A bulk donor with Rashba coupling, in an in-plane Zeeman field

In effective atomic units, H = ½p² + 0.4(σ_xp_y − σ_yp_x) − 0.05σ_x − 1/r, with Pauli matrices σ. Enclose E, the lowest level with odd parity under x → −x combined with σ_x and even parity in z, in the 3D continuum.

Bounds are rounded outwards (lower ones down, upper ones up), and each ε up to which W ≥ 0 is proved is rounded down. Gaps and percentages come from the printed numbers.

Without the attraction, H₀ has the lowest band ½p² − √((0.4p_y − 0.05)² + (0.4p_x)²). At its minimum the spin lies along the field, and the energy is E₀ = −0.4²/2 − 0.05 = −0.13. Below, a label (m, spin) stands for its normalized projection on the mirror sector, so that m = 0 with ↑ has the spinor (|↑⟩ − |↓⟩)/√2.

Absorbing the coupling into a matrix gauge field costs at most (0.16 + 0.16)/2, so the diamagnetic inequality gives E ≥ −0.5 − 0.16 − 0.05 = −0.71. Giving 0.355p² to the attraction puts its lowest level in this sector, n = 1, at −0.5/0.71. Then the band of H₀ − 0.355p² starts at −0.4²/0.58 − 0.05 = −189/580. Together, E ≥ −1.0301. From above, the trial function e^(−λr) with nℓ, m, spin = 1s, 0, ↑ has ⟨H⟩ = 0.5λ² − λ + 0.05, and λ = 1 gives E ≤ −0.45.

To prove E ≥ ε, show that H − ε has no negative eigenvalue. For a share t of the kinetic energy, write H − ε = [t(p² + λ²)/2 − 1/r] + W. The bracket is diagonal in the Sturmians, which are Coulomb functions with the common exponent λ and ⟨1/r⟩ = 1. Its entries are tλn − 1, with n = radial nodes + ℓ + 1, so only the first few are negative. If W ≥ 0, then W ≥ WP(PWP)⁻¹PW for any projector P (Aronszajn), and with P on a few Sturmians that leaves a finite matrix. For one function φ, with w = ⟨s, Wφ⟩ on each Sturmian s, the determinant changes sign, so that one negative eigenvalue is lifted, if ⟨φ, Wφ⟩ + Σw²/(tλn − 1) < 0. Sturmians left out of a table have w = 0.

Take t = 0.65, λ = 1.1 and ε = −0.688. Then the band of H₀ − 0.325p² starts at −0.4²/0.7 − 0.05 = −39/140. That is at least ε + tλ²/2 = −0.29475, so W ≥ 0. For the single Sturmian φ with nℓ, m, spin = 1s, 0, ↑,
  Wφ = [0.385/r + 0.083 + 0.4(σ_xp_y − σ_yp_x) − 0.05σ_x]φ.
The table has each operator's element between s and φ at λ = 1. By scaling, w is their sum with the weights 0.083/1.1 ≈ 0.075455, 0.4 and −0.05/1.1 ≈ −0.045455, plus 0.385 for s = φ.
s (nℓ, m, spin) | overlap | σ_xp_y − σ_yp_x | σ_x | w | tλn − 1 | w²/(tλn − 1)
1s, 0, ↑ | 1 | 0 | −1 | 0.5059 | −0.285 | −0.8980
2s, 0, ↑ | −√2/2 | 0 | √2/2 | −0.08550 | 0.43 | 0.01700
2p, 1, ↓ | 0 | −1 | 0 | −0.4000 | 0.43 | 0.3721
The last column and ⟨φ, Wφ⟩ = 0.5059 add up to −0.0030 < 0. That lifts the bracket's only negative entry, so E ≥ −0.688.

A mixture φ = Σ c·s does better, at t = 0.53, λ = 1.2 and ε = −0.615. Then the band of H₀ − 0.265p² starts at −0.4²/0.94 − 0.05 = −207/940. That covers ε + tλ²/2 = −0.2334. With ⟨X⟩ for ⟨s, Xφ⟩ at λ = 1.2,
  w = ⟨s, Wφ⟩ = 0.564·n·c − 0.105⟨1⟩ + 0.4⟨σ_xp_y − σ_yp_x⟩ − 0.05⟨σ_x⟩.
s (nℓ, m, spin) | c | ⟨1⟩ | ⟨σ_xp_y − σ_yp_x⟩ | ⟨σ_x⟩ | w | tλn − 1 | w²/(tλn − 1)
1s, 0, ↑ | 10 | 8.333 | −3.000 | −8.333 | 3.982 | −0.364 | −43.56
2s, 0, ↑ | 0 | −5.893 | 0 | 5.893 | 0.3241 | 0.272 | 0.3862
2p, 1, ↑ | 0 | 0 | 0 | 5.000 | −0.2500 | 0.272 | 0.23
2p, 1, ↓ | 3 | 5.000 | −10.00 | 0 | −1.141 | 0.272 | 4.786
3s, 0, ↑ | 0 | 0 | 1.732 | 0 | 0.6928 | 0.908 | 0.5286
3p, 1, ↑ | 0 | 0 | 0 | −2.500 | 0.1250 | 0.908 | 0.017
3p, 1, ↓ | 0 | −2.500 | 0 | 0 | 0.2625 | 0.908 | 0.076
3d, 0, ↑ | 0 | 0 | −2.4495 | 0 | −0.9798 | 0.908 | 1.057
Here Σ cw = 36.40 and the last column sums to −36.48. Their total is negative, so E ≥ −0.615.

Now P takes all Sturmians with n ≤ N. The upper bound is Rayleigh–Ritz's in the same shells, with its own λ, and both are checked in interval arithmetic.
N | functions | λ | t | lower | upper | gap/binding | seconds, given λ
1 | 1 | 1.1 | 0.65 | −0.687 | −0.45 | 0.50 | 0.009
2 | 4 | 1.1 | 0.59 | −0.6107 | −0.5953 | 0.033 | 0.009
3 | 10 | 1.1 | 0.59 | −0.60395 | −0.60285 | 0.0023 | 0.009
5 | 35 | 1.1 | 0.59 | −0.60355054 | −0.6035475 | 6.4e-6 | 0.01
7 | 84 | 1.1 | 0.59 | −0.6035495734 | −0.6035495670 | 1.4e-8 | 0.02
The binding energy obeys 0.4735495670 ≤ E₀ − E ≤ 0.4735495734, and relative gaps use its lower end. The earlier lower bounds fall short of the best upper one by 22% (diamagnetic inequality), 90% (shared kinetic energy), 18% (one-function projection) and 2.4% (mixture).

Perturbation theory from −1/2 adds 0.05 at first order, and −0.16 (ℓ = 1) at second order. Its total, −0.61000, is below the best lower bound by 1.4% of the binding energy.

At N = 3 and λ = 1.1, a small t leaves more Sturmians with tλn < 1, and a large t makes W ≥ 0 fail sooner:
t | 1/(tλ) | W ≥ 0 is proved up to ε = | lower
0.06 | 15.2 | −0.1715 | none found
0.1 | 9.09 | −0.1994 | none found
0.3 | 3.03 | −0.3458 | −0.6091
0.59 | 1.54 | −0.6021 | −0.60395
0.79 | 1.15 | −0.9090 | −0.909

The best Ritz function's moments (uncertified), with the first trial's in brackets, are ⟨1/r⟩ ≈ 1.01 (1.00), ⟨r⟩ ≈ 1.48 (1.50), ⟨σ_xp_y − σ_yp_x⟩ ≈ −0.683 (0) and ⟨σ_x⟩ ≈ −0.746 (−1.00). The weights of ℓ = 0, 1 and 2 are 0.7850, 0.2075 and 0.0070, with the rest at higher ℓ.

Other levels, bounded the same way:
sector | level | lower | upper | level − E ≥ | ≤
even mirror parity, even in z | 1 | −0.68493 | −0.68492 | −0.08139 | −0.08137
even mirror parity, odd in z | 1 | −0.27766 | −0.27765 | 0.32588 | 0.32590
odd mirror parity, odd in z | 1 | −0.22973 | −0.22972 | 0.37381 | 0.37383

Varying the Zeeman field:
Zeeman field | E₀ | binding at least | at most
0 | −0.08 | 0.56280 | 0.56281
0.025 | −0.105 | 0.51773 | 0.51774
0.05 | −0.13 | 0.47354 | 0.47355
0.1 | −0.18 | 0.38901 | 0.38902
0.2 | −0.28 | 0.25065 | 0.25066